Barta's bound for the Heisenberg model on a 7-site fragment of the honeycomb lattice

For 7 spins 1/2, H = Σ Sᵢ·Sⱼ over 6 bonds: 1–3, 2–4, 3–4, 4–5, 5–6, 6–7. Bound the lowest energy E with total Sᶻ = 1/2, and the step from E to the lowest energy with Sᶻ = 3/2.

Bounds are rounded outwards (lower ones down, upper ones up) unless marked “about”. Errors and the step's range come from the printed bounds.

Rotating the sublattice {1,4,6} by π about z (Marshall) makes every exchange element −1/2, so E ≥ min Hψ/ψ for any ψ > 0 on the 35 configurations with 3 spins down. By Lieb–Mattis the ground state has spin (4 − 3)/2 = 1/2, so E is its energy. If a counts antiparallel bonds, ψ = 1 has Hψ/ψ = 1.5 − a. As a is at most 6 and averages 6×2×3×4/(7×6) = 24/7, −4.5 ≤ E ≤ −1.928.

Take ψ = tᵃ with t = 1.44. Exchanging an antiparallel bond's spins adds −½t^(the change in a) to the diagonal energy. The worst configuration at each a:
a | configurations | down spins of the worst | Hψ/ψ
6 | 1 | {1,4,6} | −1.5 − ½(2t⁻¹ + 2t⁻² + 2t⁻³) ≥ −3.012
5 | 5 | {3,4,6} | −1 − ½(t + 1 + 2t⁻¹ + t⁻²) ≥ −3.156
4 | 11 | {3,4,7} | −0.5 − ½(3t + 1) ≥ −3.160
3 | 10 | {1,5,6} | −½(t³ + 2t) ≥ −2.933
2 | 7 | {2,4,5} | 0.5 − ½(t³ + t²) ≥ −2.030
1 | 1 | {5,6,7} | 1 − ½(t³) ≥ −0.493
So E ≥ −3.160. Raising t worsens the row a = 4, and lowering it a = 5. Numerically, those values of a hold 24% and 38% of the true state's weight.

For comparison, H is the sum of the stars of 1, 2 and 3 bonds around {1,4,6}, with the minima −(1 + 2)/4, −(2 + 2)/4 and −(3 + 2)/4, so E ≥ −0.75 − 1 − 1.25 = −3.

The eigenvector certifies −2.78547 ≤ E ≤ −2.78546. Barta's and Rayleigh's bounds, each optimized, with parameters counted after symmetry and errors relative to that upper end:
  tᵃ (1 parameter): −3.157 (13%) and −2.627 (5.7%)
  a factor per bond and site (12 parameters): −2.858 (2.6%) and −2.761 (0.88%)
  + pairs at distance 2 (18 parameters): −2.816 (1.1%) and −2.78463 (0.030%)
  + all pairs (20 parameters): −2.807 (0.77%) and −2.78476 (0.025%)
Rayleigh's best t is about 1.729, and at its unrounded value Barta's bound is about −4.3.

With 2 spins down, such functions give [−2.061305, −2.061304]. So by them alone the step lies between −2.061305 + 2.78476 = 0.723455 and −2.061304 + 2.807 = 0.745696. That sector's eigenvector certifies [−2.061305, −2.061304], and the two eigenvectors narrow the difference to [0.724155, 0.724166].